Temple and Schur bounds for Fe₄ as a sulfide-bridged chain

Sites 1, 4 are Fe³⁺ (s = 5/2); sites 2, 3 are Fe²⁺ (s = 2). H = Σ J Sᵢ·Sⱼ over 3 bonds (model values, cm⁻¹):
J = 130 on 3–4
J = 100 on 1–2
J = 50 on 2–3
Bound E(S), the lowest energy of total spin S, and find the ground state's spin.

Bounds are rounded outwards (lower ones down, upper ones up), and the squared elements w and the terms of Schur's sum are rounded up. Errors and differences come from the printed numbers.

With S(…) summing spins, H is H₀ = 100 S₁·S₂ + 130 S₃·S₄ plus V = 50 S₂·S₃. If S(1,2) and S(3,4) have spins a and b, H₀ has Kambe's levels ε = 50 a(a+1) + 65 b(b+1) − 1696.25. Also 50 S₂·S₃ ≥ −50×2×(2 + 1) = −300.

By Weyl, a sector's nth level is at least its nth ε − 300; ρ is this bound for n = 2. Its first Kambe state has ⟨H⟩ = η ≥ E, where each bond of V adds J × projection factors × the dot product of the groups it joins. V's squared elements w to other states follow from 6j symbols, and only nonzero ones are listed. Temple gives E ≥ η − Σw/(ρ − η) if η < ρ. The Schur complement gives E ≥ L if L < ρ and Σ w/(ε − 300 − L) ≤ η − L.

S = 0, 5 multiplets: (a, b) = (1/2, 1/2) at ε = −1610, (3/2, 3/2) at −1265, (5/2, 5/2) at −690, (7/2, 7/2) at 115, …
  η = −1610 + 50×(−4/3)×(−4/3)×(−3/4) = −5030/3, between −1676.67 and −1676.66, and ρ = −1565.
  To (3/2, 3/2) at −1265: w = 50²×98/9 < 27223
  Temple: E ≥ −1676.67 − 27223/111.66 ≥ −1920.5, worse than Weyl's −1910.
  Schur: L = −1795.1 works, as 27223/230.1 ≤ 118.31 ≤ 118.43.

S = 1, 13 multiplets: (a, b) = (1/2, 1/2) at ε = −1610, (3/2, 1/2) at −1460, (1/2, 3/2) at −1415, (3/2, 3/2) at −1265, …
  η = −1610 + 50×(−4/3)×(−4/3)×(1/4) = −14290/9, between −1587.78 and −1587.77, and ρ = −1760.
  To (3/2, 1/2) at −1460: w = 50²×224/81 < 6914
  To (1/2, 3/2) at −1415: w = 50²×224/81 < 6914
  To (3/2, 3/2) at −1265: w = 50²×490/81 < 15124
  Temple fails, as η ≥ ρ.
  Schur: L = −1822.3 works, as 6914/62.3 + 6914/107.3 + 15124/257.3 ≤ 110.98 + 64.44 + 58.78 = 234.2 ≤ 234.52.

S = 2, 18 multiplets: (a, b) = (3/2, 1/2) at ε = −1460, (1/2, 3/2) at −1415, (3/2, 3/2) at −1265, (5/2, 1/2) at −1210, …
  η = −1460 + 50×(2/15)×(−4/3)×(3/4) = −4400/3, between −1466.67 and −1466.66, and ρ = −1715.
  To (1/2, 3/2) at −1415: w = 50²×49/9 < 13612
  To (3/2, 3/2) at −1265: w = 50²×28/225 < 311.2
  To (5/2, 1/2) at −1210: w = 50²×64/25 = 6400
  To (5/2, 3/2) at −1015: w = 50²×98/25 = 9800
  Temple fails, as η ≥ ρ.
  Schur: L = −1768.6 works, as 13612/53.6 + 311.2/203.6 + 6400/258.6 + 9800/453.6 ≤ 253.96 + 1.53 + 24.75 + 21.61 = 301.85 ≤ 301.93. Weyl's −1760 is better.

Diagonalization certifies −1737.520 ≤ E(0) ≤ −1737.519. Errors from that upper end, relative to η − E ≈ −1676.66 + 1737.519 = 60.859, with Schur and Ritz keeping the lowest Kambe states exactly:
  Weyl: ≥ −1910 (283%)
  Temple: ≥ −1920.5 (301%)
  1 state: ≥ −1795.1 (95%), ≤ −1676.66 (100%)
  2 states: ≥ −1738.38 (1.4%), ≤ −1734.9 (4.3%)
  3 states: ≥ −1737.522 (<0.01%), ≤ −1737.500 (0.031%)
Second-order perturbation theory, −1676.66 − 27223/345 ≈ −1755.6, is too low by 30% of η − E.

For other spins Weyl gives E(3) ≥ −1565 from (3/2, 3/2), E(4) ≥ −1315 from (5/2, 3/2), E(5) ≥ −990 from (5/2, 5/2), and no less for the rest. That leaves S = 0, 1 and 2 open. With every sector diagonalized, E(0) ≤ −1737.519 and any other spin has E ≥ −1699.38, so 0 is lowest, by at least 38.139 cm⁻¹.